Which solvable potential comes closest to the cut-off Coulomb potential?

In the continuum in three dimensions, H = −½∇² + V(r) in atomic units, with V(r) = −1/(r + 0.25). With n radial nodes, bound the levels (n = 0, ℓ = 0), (n = 0, ℓ = 1), (n = 0, ℓ = 2) and (n = 2, ℓ = 0) by pointwise comparison with solvable potentials. Errors, in brackets, are relative to the binding energy.

Bounds are rounded outwards (lower ones down, upper ones up). Errors and the gap come from the printed numbers.

Let U be V plus the centrifugal term. If U − W ≥ c everywhere, min–max puts each level above c plus W's level, and U − W ≤ c puts it below. Each c is proved in interval arithmetic, for rounded parameters. Only some of the forms tried are listed. On each side the last is the best, leaving aside any that barely improves on a simpler one. Errors are measured from the middle of the node count's interval.

For n = 0, ℓ = 0, U = −1/(r + 0.25), and a validated node count gives −0.31067 < E < −0.31066.
- The Coulomb form, W = ½[s(s − 1)/r² − b/r], has the level ½[−b²/(2n + 2s)²]. With s = 1 and b = 1.44: W = −0.72/r and U − W ≥ −0.0918, tightest at r ≈ 1.4. Adding ½[−(1.44/2)²] ≈ −0.2592 gives E ≥ −0.351 (13%).
- From below, the search found no gain from moving s away from 1 in the Coulomb form.
- Kratzer, with s = 1.26 and b = 1.93: W = 0.1638/r² − 0.965/r and U − W ≤ 0.0013, tightest at r ≈ 1.0 and ∞. Adding ½[−(1.93/2.52)²] ≈ −0.29328 gives E ≤ −0.291 (6.3%).
- The trigonometric Rosen–Morse form, W = ½[s(s − 1)α²/sin²(αr) − bα cot(αr)], has the level ½[−b²/(2n + 2s)² + α²(n + s)²] inside a wall at π/α. With α = 0.2, s = 1.17 and b = 1.66: W = 0.003978/sin²(0.2r) − 0.166 cot(0.2r) and U − W ≤ −0.07706, tightest at r ≈ 0.56 and 2.6. Adding ½[0.234² − (1.66/2.34)²] ≈ −0.22425 gives E ≤ −0.3013 (3.0%).
The gap is 16%. This is how far the two best curves lie from U:
r | 0.46 | 1 | 2 | 3.4 | 5.2
probability inside r | 2% | 14% | 51% | 85% | 98%
Coulomb, below | 0.2486 | 0.0118 | 0.0074 | 0.0296 | 0.0468
trigonometric Rosen–Morse, above | 0.0035 | 0.0048 | 0.0010 | 0.0017 | 0.0143

For n = 0, ℓ = 1, U = −1/(r + 0.25) + 1/r², and a validated node count gives −0.108685 < E < −0.108684.
- Coulomb, with s = 2 and b = 1.79: W = 1/r² − 0.895/r and U − W ≥ −0.01165, tightest at r ≈ 4.4. Adding ½[−(1.79/4)²] ≈ −0.10013 gives E ≥ −0.1118 (2.9%).
- Kratzer, with s = 2.14 and b = 1.99: W = 1.2198/r² − 0.995/r and U − W ≤ 0, tightest at r = ∞. Adding ½[−(1.99/4.28)²] ≈ −0.108091 gives E ≤ −0.10809 (0.55%).
- Trigonometric Rosen–Morse, with α = 0.024, s = 2.12 and b = 1.95: W = 0.0006838272/sin²(0.024r) − 0.0234 cot(0.024r) and U − W ≤ −0.003993, tightest at r ≈ 8.0. Adding ½[0.05088² − (1.95/4.24)²] ≈ −0.104462 gives E ≤ −0.10845 (0.22%).

For n = 0, ℓ = 2, U = −1/(r + 0.25) + 3/r², and a validated node count gives −0.0522132 < E < −0.0522131.
- Coulomb, with s = 3 and b = 1.9: W = 3/r² − 0.95/r and U − W ≥ −0.002565, tightest at r ≈ 9.6. Adding ½[−(1.9/6)²] ≈ −0.050139 gives E ≥ −0.05271 (0.95%).
- Kratzer, with s = 3.1 and b = 2.01: W = 3.255/r² − 1.005/r and U − W ≤ 0.0004364, tightest at r ≈ 7.1. Adding ½[−(2.01/6.2)²] ≈ −0.0525507 gives E ≤ −0.052114 (0.19%).
- Trigonometric Rosen–Morse, with α = 0.0053, s = 3.09 and b = 1.99: W = 0.0000907040145/sin²(0.0053r) − 0.0052735 cot(0.0053r) and U − W ≤ −0.0004215, tightest at r ≈ 19. Adding ½[0.016377² − (1.99/6.18)²] ≈ −0.0517100 gives E ≤ −0.052131 (0.16%).

For n = 2, ℓ = 0, U = −1/(r + 0.25), and a validated node count gives −0.04669 < E < −0.04668.
- Coulomb, with s = 1 and b = 1.9: W = −0.95/r and U − W ≥ −0.00257, tightest at r ≈ 9.6. Adding ½[−(1.9/6)²] ≈ −0.05014 gives E ≥ −0.0528 (13%).
- Kratzer, with s = 1.31 and b = 1.98: W = 0.20305/r² − 0.99/r and U − W ≤ 0, tightest at r ≈ 2.3 and ∞. Adding ½[−(1.98/6.62)²] ≈ −0.04473 gives E ≤ −0.0447 (4.3%).
- Trigonometric Rosen–Morse, with α = 0.02, s = 1.25 and b = 1.9: W = 0.0000625/sin²(0.02r) − 0.019 cot(0.02r) and U − W ≤ −0.00481, tightest at r ≈ 18. Adding ½[0.065² − (1.9/6.5)²] ≈ −0.04061 gives E ≤ −0.0454 (2.8%).

By these comparisons, the step from (n = 0, ℓ = 2) up to (n = 2, ℓ = 0) is between −0.0007 and 0.0074, which leaves their order open.